Replacing the long-range repulsion in a C₁₂H₁₀ hydrocarbon with one square and one hexagon by a short-range lower bound

The molecule is C₁₂H₁₀, with the SMILES C=Cc1ccc2c(c1)C(=C)C2=C. Its 12 carbons, numbered in that order, have one π orbital each, and the 13 bonds are 1–2–…–8, 9–10, 11–12, 3–8, 6–11, 7–9 and 9–11. The Hamiltonian is H = −t Σ hᵢⱼ + U Σ nᵢ↑nᵢ↓ + Σ Vᵢⱼ(nᵢ − 1)(nⱼ − 1), where hᵢⱼ = Σσ (c†ᵢσ cⱼσ + h.c.) hops along a bond. Here t = 2.4 eV and U = 11.13 eV. The geometry is idealized as flat, with bonds of 1.4 Å, regular rings, radial bonds from the rings and 120° angles in the chains; 1–2–3–8 is trans. The last sum has each pair of atoms once. At r Å apart, Vᵢⱼ is the Mataga–Nishimoto form U/(1 + Ur/14.4) rounded to 0.01 eV, which at the shortest distances gives 5.35 eV at 1.40 Å, 4.40 eV at 1.98 Å and 3.87 eV at 2.425 Å.

E₀ is the lowest energy of this finite Pariser–Parr–Pople model with 12 π electrons. How much of the repulsion can a short-range model keep, while staying below it as an operator?

Bounds are rounded outwards (lower ones down, upper ones up), and the uniform repulsion W is rounded down. Errors come from the printed numbers.

Up to one-body terms the repulsion is ½Σᵢⱼ Vᵢⱼnᵢnⱼ, with Vᵢᵢ = U. Some of its rows are:
atom 1: 11.13, 5.35, 3.87, 3.52, 2.62, 2.27, 2.34, 2.88, 1.91, 1.67, 1.87, 1.61
atom 2: 5.35, 11.13, 5.35, 3.87, 2.88, 2.62, 2.88, 3.87, 2.26, 1.97, 2.13, 1.79
atom 3: 3.87, 5.35, 11.13, 5.35, 3.87, 3.52, 3.87, 5.35, 2.81, 2.32, 2.68, 2.16
atom 4: 3.52, 3.87, 5.35, 11.13, 5.35, 3.87, 3.52, 3.87, 2.68, 2.16, 2.81, 2.32
atom 5: 2.62, 2.88, 3.87, 5.35, 11.13, 5.35, 3.87, 3.52, 3.10, 2.38, 3.60, 2.93
atom 6: 2.27, 2.62, 3.52, 3.87, 5.35, 11.13, 5.35, 3.87, 4.40, 3.08, 5.35, 3.71

Put xᵢ = nᵢ − 1, so that Σxᵢ = 0; all eigenvalues below are on such neutral vectors. If V − W is positive semidefinite on them, dropping ½x·(V − W)x can only lower the energy. This is Onsager's argument, and it leaves the repulsion W and a one-body potential. The simpler model's ground state, tried in the full H, also gives an upper bound. A uniform on-site W can be as large as V's least eigenvalue, 4.416 eV, whose charge pattern is (0.04, −0.09, 0.27, −0.22, 0.26, −0.45, 0.45, −0.27, −0.39, 0.13, 0.39, −0.13). With W = 4.41 eV, the dropped term's mean in H's numerical ground state is spread over V's eigenvectors as follows.

eigenvalue v | ⟨x²⟩ along it | ½(v − 4.41)⟨x²⟩
4.416 | 0.5910 | 0.002
4.727 | 0.5302 | 0.084
5.084 | 0.4766 | 0.161
5.255 | 0.4815 | 0.203
5.814 | 0.4301 | 0.302
6.051 | 0.4177 | 0.343
7.473 | 0.2474 | 0.379
8.083 | 0.1790 | 0.329
9.936 | 0.1356 | 0.375
10.749 | 0.1033 | 0.327
16.676 | 0.0584 | 0.358

A small semidefinite program then chooses, for each of three ranges, a W that is positive semidefinite on neutral vectors and makes that mean nearly least, and V − W ⪰ 0 is checked exactly after rounding. The longest-ranged W is not shown. The table has each entry where some W isn't 0.

atom or pair | V | W on-site | W up to one bond
1 | 11.13 | 5.16 | 7.71
2 | 11.13 | 5.58 | 6.64
3 | 11.13 | 2.93 | 5.87
4 | 11.13 | 5.47 | 6.66
5 | 11.13 | 3.87 | 6.84
6 | 11.13 | 5.09 | 5.47
7 | 11.13 | 3.36 | 5.82
8 | 11.13 | 5.96 | 6.41
9 | 11.13 | 4.56 | 5.81
10 | 11.13 | 5.54 | 7.03
11 | 11.13 | 2.94 | 5.97
12 | 11.13 | 7.29 | 7.30
1–2 | 5.35 | 0 | 1.67
2–3 | 5.35 | 0 | 0.79
3–4 | 5.35 | 0 | 0.84
3–8 | 5.35 | 0 | 0.84
4–5 | 5.35 | 0 | 1.37
5–6 | 5.35 | 0 | 0.91
6–7 | 5.35 | 0 | 0.54
6–11 | 5.35 | 0 | 0.54
7–8 | 5.35 | 0 | 1.07
7–9 | 5.35 | 0 | 0.55
9–10 | 5.35 | 0 | 0.96
9–11 | 5.35 | 0 | 0.61
11–12 | 5.35 | 0 | 1.16

Each interacting model's energy is certified by Barta's inequality in Lieb's cone of spin-reflection-positive states, in about 14 s. The best determinant found, which breaks spin symmetry with |n↑ − n↓| up to 0.69, gives −20.037 eV, which is 2.820 eV above the last row's upper bound. Errors are measured from that bound, as shares of this correlation energy.

W | largest eigenvalue of V − W | dropped term's mean in H's state | Σ⟨nᵢ↑nᵢ↓⟩ in the simpler model | E₀ ≥ | E₀ ≤ | lower bound's error
none (Hartree) | 16.68 | 10.912 | 3.00 | −37.405 | −19.083 | 516%
uniform on-site | 12.27 | 2.863 | 2.13 | −26.100 | −22.410 | 115%
on-site | 11.99 | 2.319 | 2.04 | −25.479 | −22.497 | 93%
up to one bond | 8.44 | 0.950 | 1.92 | −23.867 | −22.792 | 36%
up to two bonds | 6.94 | 0.473 | 1.87 | −23.355 | −22.830 | 18%
all of V | 0.00 | 0.000 | 1.83 | −22.858 | −22.857 | –

Cutting V off in the fluctuations x, while keeping the one-body potential, isn't safe. Taking U alone or U and the bonds' Vᵢⱼ as W leaves least eigenvalues of −6.71 and −8.23 eV in V − W, and gives energies of about −15.644 and −23.721 eV, the first of which is above E₀.